A Bose mixture of 10 + 8 particles with masses 1 and 3

In the 3D continuum (ħ = 1), 10 bosons A of mass 1 and 8 bosons B of mass 3 attract through −g/r, with g = 3 for AA, 2 for BB and 1 for AB. Bound the lowest energy E at zero total momentum.

Final and intermediate bounds are rounded outwards (lower ones down, upper ones up). Gaps come from the printed bounds.

1. Sharing the kinetic energy. Give like pairs k = (pᵢ − pⱼ)/2, and unlike ones, with i in A, k = xpᵢ − ypⱼ, where x + y = 1. Each k is conjugate to its pair's separation, so if the kinetic energy is Σ ak², H is a sum of hydrogen atoms, each at least −g²/(4a). Let S and S′ be each species' sum of p², and ±Q its total momentum. Then Σ k² is (10S − Q²)/4 over AA, (8S′ − Q²)/4 over BB, and 8x²S + 10y²S′ + 2xyQ² over AB. Matching the kinetic energy fixes the three a. The best x below comes from a scan.
x = 3/4: (1/17)(10S − Q²)/4 + (1/17)(8S′ − Q²)/4 + (4/51)(9S/2 + 5S′/8 + 3Q²/8) = S/2 + S′/6,
so E ≥ −(45·3²/(1/17) + 28·2²/(1/17) + 80·1²/(4/51))/4 = −9809/4 ≥ −2453.
x = 2/3: (47/507)(10S − Q²)/4 + (7/169)(8S′ − Q²)/4 + (51/676)(32S/9 + 10S′/9 + 4Q²/9) = S/2 + S′/6,
so E ≥ −(45·3²/(47/507) + 28·2²/(7/169) + 80·1²/(51/676))/4 ≥ −2034.

2. Local energy. For ψ > 0, E is at least the least Hψ/ψ (Barta). Take a product of e^(−cr) over pairs, with c = μg and μ the reduced mass. Every 1/r cancels, each pair leaves −c²/(2μ), and each angle leaves −w cos θ, with w the product of the corner's two c over its mass. Maximize each triangle's three angles together. With unit vectors eᵢ along the opposite sides, taken round the triangle, Σ wᵢ cos θᵢ = w₁w₂w₃(Σ 1/wᵢ² − |Σ eᵢ/wᵢ|²)/2. Drop the square, unless one 1/w outweighs the other two: then the maximum is on a line, the two larger w less the smallest. Here c = 3/2 for AA, 3 for BB and 3/4 for AB, and the pairs leave −45·(9/4) − 28·3 − 80·(3/8) = −861/4.
120 triangles AAA: w = 9/4, 9/4, 9/4 give at most 3·(9/4)/2 = 3.375
360 triangles AAB: w = 9/8, 9/8, 3/16 give at most 9/8 + 9/8 − 3/16 ≤ 2.063
280 triangles ABB: w = 9/16, 3/4, 3/4 give at most ((3/4)·(3/4)/(9/16) + (3/4)·(9/16)/(3/4) + (3/4)·(9/16)/(3/4))/2 ≤ 1.063
56 triangles BBB: w = 3, 3, 3 give at most 3·3/2 = 4.5
So E ≥ −861/4 − 120·3.375 − 360·2.063 − 280·1.063 − 56·4.5 ≥ −1913.

3. Product states. Any state bounds E from above, by −V²/(4T) after the best dilation, where V is its attraction and T its kinetic energy less the centre of mass's. N particles of mass m add N(1/m − 1/34)⟨p²⟩/2 to T. Clouds from e^(−ar) and e^(−br) have ⟨1/r₁₂⟩ = ab(a² + 3ab + b²)/(a + b)³, which is 5a/8 at a = b. For e^(−ar²/2) and e^(−br²/2) it's 2√(ab/(π(a + b))). T is 165/34 of an A's ⟨p²⟩ plus 62/51 of a B's.
With A in e^(−7r) and B in e^(−11r), T = (165/34)·49 + (62/51)·121 = 39259/102 and V = 135·5·7/8 + 56·5·11/8 + 80·7·11·(7² + 3·7·11 + 11²)/18³ ≥ 1399.1. So E ≤ −1399.1²/(4·(39259/102)) ≤ −1271.
With A in e^(−2r²) and B in e^(−9r²/2), T = 1.5·((165/34)·4 + (62/51)·9) = 774/17 and V = (2/√π)(135·√2 + 56·√(9/2) + 80·√(36/13)) ≥ 499.69. So E ≤ −499.69²/(4·(774/17)) ≤ −1371.

Result: −1913 ≤ E ≤ −1371. Relative to the trial state's total binding, 1371, the gaps are 78.9% (shared kinetic energy at x = 3/4), 48.4% (shared kinetic energy at x = 2/3) and 39.5% (local energy). Alone, each species' energy is at least −N²(N − 1)mg²/16 (Hall–Post), or −2025/4 − 336 in all, so mixing gains at least 528.

Second case. 10 bosons A of mass 1 and 8 bosons B of mass 3 attract through −g/r, with g = 4 for AA, 1 for BB and 2 for AB.

1. Sharing the kinetic energy.
x = 3/4: (1/17)(10S − Q²)/4 + (1/17)(8S′ − Q²)/4 + (4/51)(9S/2 + 5S′/8 + 3Q²/8) = S/2 + S′/6,
so E ≥ −(45·4²/(1/17) + 28·1²/(1/17) + 80·2²/(4/51))/4 = −4199.
x = 0.6: (14/121)(10S − Q²)/4 + (3/121)(8S′ − Q²)/4 + (425/5808)(2.88S + 1.6S′ + 0.48Q²) = S/2 + S′/6,
so E ≥ −(45·4²/(14/121) + 28·1²/(3/121) + 80·2²/(425/5808))/4 ≥ −2932.

2. Local energy. Here c = 2 for AA, 3/2 for BB and 3/2 for AB, and the pairs leave −45·4 − 28·(3/4) − 80·(3/2) = −321.
120 triangles AAA: w = 4, 4, 4 give at most 3·4/2 = 6
360 triangles AAB: w = 3, 3, 3/4 give at most 3 + 3 − 3/4 = 5.25
280 triangles ABB: w = 9/4, 3/4, 3/4 give at most ((9/4)·(3/4)/(3/4) + (9/4)·(3/4)/(3/4) + (3/4)·(3/4)/(9/4))/2 = 2.375
56 triangles BBB: w = 3/4, 3/4, 3/4 give at most 3·(3/4)/2 = 1.125
So E ≥ −321 − 120·6 − 360·5.25 − 280·2.375 − 56·1.125 = −3659.

3. Product states. T is 165/34 of an A's ⟨p²⟩ plus 62/51 of a B's.
With A in e^(−4r) and B in e^(−5r), T = (165/34)·16 + (62/51)·25 = 5510/51 and V = 180·5·4/8 + 28·5·5/8 + 160·4·5·(4² + 3·4·5 + 5²)/9³ ≥ 980.84. So E ≤ −980.84²/(4·(5510/51)) ≤ −2226.
With A in e^(−r²) and B in e^(−3r²/2), T = 1.5·((165/34)·2 + (62/51)·3) = 681/34 and V = (2/√π)(180·√1 + 28·√(3/2) + 160·√1.2) ≥ 439.57. So E ≤ −439.57²/(4·(681/34)) ≤ −2411.

Result: −2932 ≤ E ≤ −2411. Relative to the trial state's total binding, 2411, the gaps are 74.2% (shared kinetic energy at x = 3/4), 21.6% (shared kinetic energy at x = 0.6) and 51.8% (local energy). Alone, each species' energy is at least −N²(N − 1)mg²/16 (Hall–Post), or −900 − 84 in all, so mixing gains at least 1427.

Third case. 10 bosons A of mass 1 and 8 bosons B of mass 3 attract through −g/r, with g = 1 for AA, 3 for BB and 1 for AB.

1. Sharing the kinetic energy.
x = 3/4: (1/17)(10S − Q²)/4 + (1/17)(8S′ − Q²)/4 + (4/51)(9S/2 + 5S′/8 + 3Q²/8) = S/2 + S′/6,
so E ≥ −(45·1²/(1/17) + 28·3²/(1/17) + 80·1²/(4/51))/4 = −6069/4 ≥ −1518.
x = 0.78: (2009/44521)(10S − Q²)/4 + (2853/44521)(8S′ − Q²)/4 + (10625/133563)(4.8672S + 0.484S′ + 0.3432Q²) = S/2 + S′/6,
so E ≥ −(45·1²/(2009/44521) + 28·3²/(2853/44521) + 80·1²/(10625/133563))/4 ≥ −1484.

2. Local energy. Here c = 1/2 for AA, 9/2 for BB and 3/4 for AB, and the pairs leave −45·(1/4) − 28·(27/4) − 80·(3/8) = −921/4.
120 triangles AAA: w = 1/4, 1/4, 1/4 give at most 3·(1/4)/2 = 0.375
360 triangles AAB: w = 3/8, 3/8, 3/16 give at most 3/8 + 3/8 − 3/16 = 0.5625
280 triangles ABB: w = 9/16, 9/8, 9/8 give at most 9/8 + 9/8 − 9/16 ≤ 1.688
56 triangles BBB: w = 27/4, 27/4, 27/4 give at most 3·(27/4)/2 ≤ 10.13
So E ≥ −921/4 − 120·0.375 − 360·0.5625 − 280·1.688 − 56·10.13 ≥ −1518.

3. Product states. T is 165/34 of an A's ⟨p²⟩ plus 62/51 of a B's.
With A in e^(−3r) and B in e^(−8r), T = (165/34)·9 + (62/51)·64 = 12391/102 and V = 45·5·3/8 + 84·5·8/8 + 80·3·8·(3² + 3·3·8 + 8²)/11³ ≥ 713.54. So E ≤ −713.54²/(4·(12391/102)) ≤ −1047.
With A in e^(−r²/2) and B in e^(−7r²/2), T = 1.5·(165/34 + (62/51)·7) = 1363/68 and V = (2/√π)(45·√(1/2) + 84·√(7/2) + 80·√(7/8)) ≥ 297.66. So E ≤ −297.66²/(4·(1363/68)) ≤ −1105.

Result: −1484 ≤ E ≤ −1105. Relative to the trial state's total binding, 1105, the gaps are 37.4% (shared kinetic energy at x = 3/4), 34.3% (shared kinetic energy at x = 0.78) and 37.4% (local energy). Alone, each species' energy is at least −N²(N − 1)mg²/16 (Hall–Post), or −225/4 − 756 in all, so mixing gains at least 292.